Is Seidl's plan optimal for three electrons with a softened Coulomb repulsion?

On a continuous line, the unit cells from x = 0 to 10 have constant densities ρ = A 0.3, B 0.45, C 0.4, D 0.25, E 0.1, F 0.15, G 0.3, H 0.4, J 0.4, K 0.25. Pairs at distance d repel with w = 1/√(d² + 4). V is the least mean repulsion of any plan, a joint distribution of the 3 positions with density ρ.

Bounds on V are rounded outwards (lower ones down, upper ones up), and percentages come from the printed numbers. Numbers after “at least” are rounded down, and those after “within” up, as is the constant κ.

With ∫xρ = 14.7 and ∫x²ρ = 100.10, the mean d² of a pair is at most (100.10 − 216.09/3) ≈ 28.1, which would need a fixed centre of mass. As w is falling and convex in d², V ≥ 0.529.

The running totals of ρ are 0.3, 0.75, 1.15, 1.4, 1.5, 1.65, 1.95, 2.35, 2.75, 3. Seidl's plan puts particles where they reach t, t + 1 and t + 2, for t uniform in (0, 1), moving linearly through
t | positions | repulsion, at the unrounded positions
0 | 0, 2.63, 7.13 | 0.641
0.15 | 0.5, 3, 7.5 | 0.653
0.3 | 1, 3.6, 7.88 | 0.656
0.35 | 1.11, 3.8, 8 | 0.653
0.4 | 1.22, 4, 8.13 | 0.649
0.5 | 1.44, 5, 8.38 | 0.639
0.65 | 1.78, 6, 8.75 | 0.646
0.75 | 2, 6.33, 9 | 0.647
0.95 | 2.5, 7, 9.8 | 0.626
1 | 2.63, 7.13, 10 | 0.619
Integrating over t gives V ≤ 0.6438861. The plan would be optimal if w were convex in d, but w is concave below d ≈ 1.41. The tangent at d = 2.55 stays under w down to 0, and using it on that stretch makes w convex and gives V ≥ 0.6438845. The two differ because neighbours come within 2.50.

A plan on cell centres becomes a continuous one, with the same distances, when all particles slide together across their cells. This one gives V ≤ 0.6566:
probability | cells | d | repulsion, rounded
0.15 | ACH | 2, 7, 5 | 0.35355 + 0.13736 + 0.18570 = 0.67661
0.15 | ADH | 3, 7, 4 | 0.27735 + 0.13736 + 0.22361 = 0.63832
0.05 | BDH | 2, 6, 4 | 0.35355 + 0.15811 + 0.22361 = 0.73527
0.05 | BDJ | 2, 7, 5 | 0.35355 + 0.13736 + 0.18570 = 0.67661
0.1 | BEJ | 3, 7, 4 | 0.27735 + 0.13736 + 0.22361 = 0.63832
0.15 | BFJ | 4, 7, 3 | 0.22361 + 0.13736 + 0.27735 = 0.63832
0.1 | BGJ | 5, 7, 2 | 0.18570 + 0.13736 + 0.35355 = 0.67661
0.2 | CGK | 4, 7, 3 | 0.22361 + 0.13736 + 0.27735 = 0.63832
0.05 | CHK | 5, 7, 2 | 0.18570 + 0.13736 + 0.35355 = 0.67661

For a lower bound, take any plan and round each coordinate up or down at random, independently and without bias, to a mesh of spacing h. That adds a variance of h²/6 on average, so if w″ ≤ κ the repulsion rises by at most κh²/6 for each pair, or κh²/2 in all. Here w″ peaks at d² = 6, and κ = 0.0253 suffices. Whatever the plan, each cell's weight goes equally to its ends, giving node occupations m. So for any potential u on the nodes, the rounded plan costs at least the mesh bound, Σmu + min(repulsion − Σu), minimized over all their configurations. For h = 1, with an optimal u rounded:
x = 0, 1, 2, 3, 4, 5, 6, 7, 8, 9, 10: m = 0.15, 0.375, 0.425, 0.325, 0.175, 0.125, 0.225, 0.35, 0.4, 0.325, 0.125; u = 0, 0.097, 0.1715, 0.2255, 0.1872, 0.1872, 0.1872, 0.2255, 0.1668, 0.0923, 0
Rounded down, Σmu is 0.45647 and the minimum is 0.18727, with particles at 1, 3 and 7.

Finer meshes, with upper bounds from sliding plans across cells of side h (the best of which stands for V in gap/V), give
h | nodes | mesh bound | κh²/2, rounded up | V ≥ | V ≤ | gap/V | time
1 | 11 | 0.6437 | 0.0127 | 0.6310 | 0.6566 | 4.0% | 0.01 s
1/2 | 21 | 0.6439 | 0.0032 | 0.6407 | 0.6469 | 0.96% | 0.01 s
1/4 | 41 | 0.64349 | 0.00080 | 0.64269 | 0.64473 | 0.32% | 0.02 s
1/8 | 81 | 0.643927 | 0.000198 | 0.643729 | 0.643963 | 0.036% | 0.08 s
1/16 | 161 | 0.643896 | 0.000050 | 0.643846 | 0.643906 | 0.0093% | 0.4 s
1/32 | 321 | 0.6438885 | 0.0000124 | 0.6438761 | 0.6438909 | 0.0023% | 2 s

The best of these bounds are 0.6438845 ≤ V ≤ 0.6438861, so Seidl's plan is within 0.00025%, but not proved optimal. Changing the range in w = 1/√(d² + s), and taking the better of the mesh h = 1/16 and the bounds from Seidl's plan:
s | V ≥ | V ≤ | Seidl's plan | which is
0.25 | 0.7343 | 0.7344 | 0.7344 | optimal, as the tangent at d = 0.64 leaves w unchanged at all its distances
1 | 0.7122 | 0.7123 | 0.7123 | optimal, as the tangent at d = 1.28 leaves w unchanged at all its distances
9 | 0.5685566 | 0.5686074 | 0.5686349 | too high by at least 0.0048%
36 | 0.3913 | 0.3914 | 0.3956 | too high by at least 1.0%